The mixture A₄B₂C in a three-dimensional trap, with Gaussian forces

Four bosons A of mass 1, two bosons B of mass 4 and one particle C of mass 3 move in ℝ³, each with p²/2m + ½mx² (ħ = ω = 1). A pair at distance r has V = 0.5 exp(−r²/4) for AA, V = exp(−r²/4) for AB, V = exp(−r²/4) for AC, V = −exp(−r²/4) for BB and V = −2 exp(−r²/4) for BC. E is the ground-state energy.

Bounds, including those on the pairs' levels, are rounded outwards (lower ones down, upper ones up). The gap and percentages come from the printed numbers.

The total mass is 4 + 8 + 3 = 15. Post's identity makes H − 3/2 a sum of pair terms ½wp² + ½kr² + V, with k = mm′/15 and w = (m + m′)²/(15mm′). Bazley's projection certifies their levels.
pair | number | k | w | √(wk) | first order | level ≥
AA | 6 | 1/15 | 4/15 | 0.1333 | 0.2000 + 0.2722 | 0.4149
AB | 8 | 4/15 | 5/12 | 0.3333 | 0.5000 + 0.6650 | 1.0913
AC | 4 | 1/5 | 16/45 | 0.26667 | 0.4000 + 0.6495 | 0.9492
BB | 1 | 16/15 | 4/15 | 0.5333 | 0.8000 − 0.8381 | −0.0490
BC | 2 | 4/5 | 49/180 | 0.46667 | 0.7000 − 1.6306 | −0.9840
So E ≥ 1.5 + 6 × 0.4149 + 8 × 1.0913 + 4 × 0.9492 − 0.0490 − 2 × 0.9840 = 14.4996.

The internal kinetic energy of A₄ and B₂ can be reshared, since any normalized mix of pᵢ − P/N, pⱼ − P′/N′ and two species' relative momentum is conjugate to r, with P and P′ their total momenta. A share s from N bosons of total mass M gives like pairs w = 4s/M, and n unlike pairs √w = Σ√(s(N − 1)²/Mn) + √((M + M′)²/15MM′n). A gives 0.277 (was 4/15) to AA, 0.55 (was 8/15) to AB and 0.173 (was 1/5) to AC; B gives 0.076 (was 4/15) to AB, 0.599 (was 8/15) to BB and 0.325 (was 1/5) to BC (0.48 s to optimize).
pair | w, rounded down | √(wk) | first order | level ≥
AA | 0.277 × 1 ≥ 0.27700 | 0.13589 | 0.2038 + 0.2696 | 0.4171
AB | [√(0.55 × 9/32) + √(0.076 × 1/64) + √(3/80)]² ≥ 0.38615 | 0.32089 | 0.4813 + 0.6740 | 1.0803
AC | [√(0.173 × 9/16) + √(49/720)]² ≥ 0.32812 | 0.2562 | 0.3843 + 0.6592 | 0.9407
BB | 0.599 × 1/2 ≥ 0.29950 | 0.5652 | 0.8478 − 0.8298 | 0.0068
BC | [√(0.325 × 1/16) + √(121/720)]² ≥ 0.30522 | 0.4941 | 0.7412 − 1.6124 | −0.9262
Now E ≥ 1.5 + 6 × 0.4171 + 8 × 1.0803 + 4 × 0.9407 + 0.0068 − 2 × 0.9262 = 14.5622.

From above take exp(−½Σar²), with a = 0.035 for AA, 0.15 for AB, 0.095 for AC, 1.3 for BB and 1.2 for BC. A pair has ⟨r²⟩ = (3/2)R and ⟨exp(−r²/4)⟩ = (1 + R/4)^(−3/2), where R is its resistance in a network of conductances a. Modes within A have stiffness 4 × 0.035 + 2 × 0.15 + 1 × 0.095 = 0.535 and within B have stiffness 4 × 0.15 + 2 × 1.3 + 1 × 1.2 = 4.4. Energies are rounded up.
pair | R | (3/4)a(1/m + 1/m′) | (3/4)kR | ⟨V⟩ | all such pairs
AA | 2/0.535 ≈ 3.7383 | 0.0525 | 0.1870 | 0.1859 | 2.5524
AB | (3/4)/0.535 + (1/2)/4.4 + 1/1.528 ≈ 2.170 | 0.1407 | 0.4340 | 0.5220 | 8.7736
AC | (3/4)/0.535 + 1/1.180 ≈ 2.2493 | 0.0950 | 0.3374 | 0.5121 | 3.7780
BB | 2/4.4 ≈ 0.45455 | 0.4875 | 0.3637 | −0.8509 | 0.0003
BC | (1/2)/4.4 + 1/2.6886 ≈ 0.4856 | 0.5250 | 0.2914 | −1.6841 | −1.7354
With the centre of mass, E ≤ 14.8689.

So 14.5622 ≤ E ≤ 14.8689. The gap 0.3067 is 2.6% of the trial state's Σ|⟨V⟩| = 11.6, and resharing closed 17% of Post's. Gaussians of the unrounded widths overshoot the reshared levels by totals of 0.0682 for AA, 0.0733 for AB, 0.0728 for AC, 0.0002 for BB and 0.0099 for BC, leaving 0.0823 for the trial state's extra kinetic energy and rounding. Repulsion wins, as E is above the free 10.5.

Changing only AB gives:
V for AB | A's share to AB | Post | reshared | upper
−exp(−r²/4) | 0.908 | 4.073 | 4.533 | 5.133
0.5 exp(−r²/4) | 0.72 | 12.297 | 12.372 | 12.675
2 exp(−r²/4) | 0.46 | 17.737 | 17.820 | 18.744